Building Bazley's bound for ¹A′, ³A′ and ³A″ in LiHeH⁴⁺ (triangle with sides R and 3R/2 at 90°, R = 1.25 bohr)

Two electrons move in the continuum around fixed nuclei: Li is a distance R from H and He is 3R/2 from it, at an angle of 90°, where R = 1.25. In atomic units Ĥ = h₁ + h₂ + 1/r₁₂, with h = −∇²/2 − 3/r_Li − 1/r_H − 2/r_He. Energies omit the nuclear repulsion, 3/1.25 + 2/1.875 + 6/2.2535 ≈ 6.129. The point group is Cs, with Li at (0.88, 0, 0), H at (0, −0.88, 0) and He at (−1.33, 0.44, 0). In each of the sectors ¹A′ (totally symmetric), ³A′ and ³A″ (transforming like z), the levels are E₀ ≤ E₁ ≤ …, with each multiplet counted once. Which configurations carry the lower bound on E₀?

Bounds are rounded outwards (lower ones down, upper ones up). Gaps and percentages come from the printed numbers.

The states of h below −1.15 are counted by the eigenvalues above 1 of its Birman–Schwinger kernel. Expanding that in 1518 Sturmians, with a bound on the rest, shows that eigenvalue number 19 is at most 0.98, so there are only 18: 13×a′ + 5×a″. Gaussian orbitals |i⟩ approximate those, and 6×a′ + 2×a″ more, marked °, allow for correlation. Bounds on their residuals prove h ≥ Σ eᵢ|i⟩⟨i| − 1.15(1 − P), where P projects on all 26. These are the main ones used below, with their radius about the centre of charge, their mean inverse distance from each kind of centre (which shows where they sit) and their e:

orbital | √⟨r²⟩ | ⟨1/r_Li⟩ | ⟨1/r_H⟩ | ⟨1/r_He⟩ | e
1a′ | 1.02 | 2.97 | 0.84 | 0.45 | −6.215
2a′ | 1.43 | 0.57 | 0.67 | 1.80 | −3.972
3a′ | 1.38 | 0.87 | 1.40 | 0.75 | −3.159
1a″ | 1.59 | 0.82 | 0.68 | 0.49 | −2.618
4a′ | 1.6 | 0.86 | 0.62 | 0.74 | −2.542
5a′ | 2.2 | 0.84 | 0.51 | 0.37 | −2.247
2a″ | 2.1 | 0.54 | 0.49 | 0.62 | −1.877
7a′ | 2.7 | 0.43 | 0.43 | 0.57 | −1.728
4a″ | 3.2 | 0.43 | 0.39 | 0.32 | −1.385
13a′ | 3.8 | 0.42 | 0.32 | 0.28 | −1.209
6a″° | 2.1 | 0.86 | 0.59 | 0.68 | −0.940
7a″° | 2.3 | 1.03 | 0.64 | 0.49 | −0.478
18a′° | 2.4 | 1.02 | 0.62 | 1.05 | −0.313
19a′° | 2.0 | 2.62 | 0.64 | 0.50 | −0.175

Without repulsion a configuration has its bare energy, the sum of its e. A state with an electron outside P is only known to lie above −6.215 − 1.15 = −7.365, a ceiling on every bound from these orbitals. Bazley's projection restores part of the repulsion: by Cauchy–Schwarz, 1/r₁₂ is at least the operator that is (Q r₁₂ Q)⁻¹ on a set Q of configurations and 0 elsewhere, so that replacement lowers every level. A bound is set either by an eigenvalue of the matrix inside Q or by something left outside. Q starts from the lowest configuration. Each later step adds the lowest one outside if that holds the bound down, and otherwise the one that gains most at that step. The first few give a certificate: with their bare energies D on a diagonal and a rounded matrix M ≥ Q r₁₂ Q, completing squares in D + M⁻¹ − x leaves as many negative ones as there are eigenvalues below x. That is done with the exact M⁻¹ and shown rounded, without terms under 0.0005, and rounding M and x can leave it a little below the table's row for the same configurations. The conclusions use each table's last row, and not these short certificates.

¹A′ has 19·20/2 (a′⊗a′) + 7·8/2 (a″⊗a″) = 218 configurations. From above, 256 correlated Gaussians give −10.7418, which leaves 1.6882 to recover from bare (1a′)².

added to Q | its bare energy | bound set by | E₀ ≥ | recovered
(1a′)² | −6.215 − 6.215 = −12.430 | Q's matrix | −11.079 | 80.0%
1a′ 5a′ | −6.215 − 2.247 = −8.462 | Q's matrix | −11.051 | 81.7%
1a′ 19a′° | −6.215 − 0.175 = −6.390 | Q's matrix | −11.022 | 83.4%
1a′ 13a′ | −6.215 − 1.209 = −7.424 | Q's matrix | −11.004 | 84.5%
1a′ 3a′ | −6.215 − 3.159 = −9.374 | Q's matrix | −10.992 | 85.2%
1a′ 2a′ | −6.215 − 3.972 = −10.187 | Q's matrix | −10.980 | 85.9%
1a′ 7a′ | −6.215 − 1.728 = −7.943 | Q's matrix | −10.973 | 86.3%
all 218 |  | Q's matrix | −10.877 | 92.0%

For the first three, with x = −11.024:

rows of M | rows of M⁻¹, to four decimals | diagonal of D + M⁻¹ − x
0.741  −0.180  −0.138 | 1.4207  0.1699  0.1603 | 0.0147
−0.180  1.756  −0.266 | 0.1699  0.6055  0.1226 | 3.1675
−0.138  −0.266  1.505 | 0.1603  0.1226  0.7008 | 5.3348

The quadratic form is about 5.335(v₃ + 0.030v₁ + 0.023v₂)² + 3.165(v₂ + 0.053v₁)² + 0.0011v₁². Outside Q nothing is below 1a′ 2a′ at −10.187, so E₀ ≥ −11.024, against the table's −11.022.

³A′ has 19·18/2 (a′⊗a′) + 7·6/2 (a″⊗a″) = 192 configurations. From above, 256 correlated Gaussians give −9.6763, which leaves 0.5107 to recover from bare 1a′ 2a′.

added to Q | its bare energy | bound set by | E₀ ≥ | recovered
1a′ 2a′ | −6.215 − 3.972 = −10.187 | Q's matrix | −9.714 | 92.6%
1a′ 4a′ | −6.215 − 2.542 = −8.757 | Q's matrix | −9.708 | 93.8%
1a′ 3a′ | −6.215 − 3.159 = −9.374 | Q's matrix | −9.704 | 94.6%
1a′ 7a′ | −6.215 − 1.728 = −7.943 | Q's matrix | −9.701 | 95.2%
2a′ 4a′ | −3.972 − 2.542 = −6.514 | Q's matrix | −9.698 | 95.8%
2a′ 5a′ | −3.972 − 2.247 = −6.219 | Q's matrix | −9.697 | 95.9%
2a′ 18a′° | −3.972 − 0.313 = −4.285 | Q's matrix | −9.696 | 96.1%
all 192 |  | Q's matrix | −9.687 | 97.9%

For the first three, with x = −9.705:

rows of M | rows of M⁻¹, to four decimals | diagonal of D + M⁻¹ − x
2.115  −0.284  −0.268 | 0.4933  0.0803  0.0765 | 0.0113
−0.284  1.664  0.085 | 0.0803  0.6156  −0.0188 | 1.5636
−0.268  0.085  1.639 | 0.0765  −0.0188  0.6236 | 0.9546

The quadratic form is about 1.564(v₂ + 0.051v₁ − 0.012v₃)² + 0.954(v₃ + 0.081v₁)² + 0.0009v₁². Outside Q nothing is below 1a′ 5a′ at −8.462, so E₀ ≥ −9.705, against the table's −9.704.

³A″ has 19·7 (a′⊗a″) = 133 configurations. From above, 256 correlated Gaussians give −8.1578, which leaves 0.6752 to recover from bare 1a′ 1a″.

added to Q | its bare energy | bound set by | E₀ ≥ | recovered
1a′ 1a″ | −6.215 − 2.618 = −8.833 | Q's matrix | −8.219 | 90.9%
1a′ 4a″ | −6.215 − 1.385 = −7.600 | Q's matrix | −8.208 | 92.6%
1a′ 7a″° | −6.215 − 0.478 = −6.693 | Q's matrix | −8.199 | 93.9%
1a″ 5a′ | −2.618 − 2.247 = −4.865 | Q's matrix | −8.195 | 94.5%
1a′ 2a″ | −6.215 − 1.877 = −8.092 | Q's matrix | −8.191 | 95.1%
1a′ 6a″° | −6.215 − 0.940 = −7.155 | Q's matrix | −8.189 | 95.4%
5a′ 7a″° | −2.247 − 0.478 = −2.725 | Q's matrix | −8.189 | 95.4%
all 133 |  | Q's matrix | −8.172 | 97.9%

For the first three, with x = −8.2:

rows of M | rows of M⁻¹, to four decimals | diagonal of D + M⁻¹ − x
1.629  −0.361  −0.187 | 0.6481  0.1026  0.0999 | 0.0151
−0.361  2.997  −0.735 | 0.1026  0.3836  0.1531 | 0.9836
−0.187  −0.735  1.967 | 0.0999  0.1531  0.5751 | 2.0821

The quadratic form is about 2.082(v₃ + 0.048v₁ + 0.074v₂)² + 0.972(v₂ + 0.098v₁)² + 0.0010v₁². Outside Q nothing is below 1a′ 2a″ at −8.092, so E₀ ≥ −8.2, against the table's −8.199.

Taking out of the full Q every configuration with an orbital of one symmetry lowers the bounds by:

orbitals | ¹A′ | ³A′ | ³A″
a′ | 1.553 (to bare (1a′)²) | 0.500 (to bare 1a′ 2a′) | 0.661 (to bare 1a′ 1a″)
a″ | 0.017 | 0.001 | 0.661 (to bare 1a′ 1a″)

The full bounds took 9.4 s. In the vector that attains each (uncertified), the slack comes from the projected repulsion and from replacing h by e. Those two parts reach from the unrounded bound up to that vector's own true energy, and so need not add up to the gap to the Gaussians' upper bound. That gap is also given relative to the ionization energy (the ion's ground energy, from a separate trial function, less this level's upper bound: −6.214 + 10.741 = 4.527 for ¹A′, −6.214 + 9.676 = 3.462 for ³A′, −6.214 + 8.157 = 1.943 for ³A″).

sector | leading weights | true − projected repulsion | ⟨h₁ + h₂⟩ − bare | gap
¹A′ | (1a′)² 0.973, 1a′ 2a′ 0.011, 1a′ 5a′ 0.0053 | 1.6040 − 1.4596 = 0.1444 | 0.0105 | 0.1352 (3.0%)
³A′ | 1a′ 2a′ 0.987, 1a′ 3a′ 0.0079, 1a′ 4a′ 0.0031 | 0.4917 − 0.4865 = 0.0052 | 0.0057 | 0.0107 (0.31%)
³A″ | 1a′ 1a″ 0.948, 1a′ 2a″ 0.036, 1a′ 4a″ 0.011 | 0.6238 − 0.6115 = 0.0123 | 0.0058 | 0.0142 (0.73%)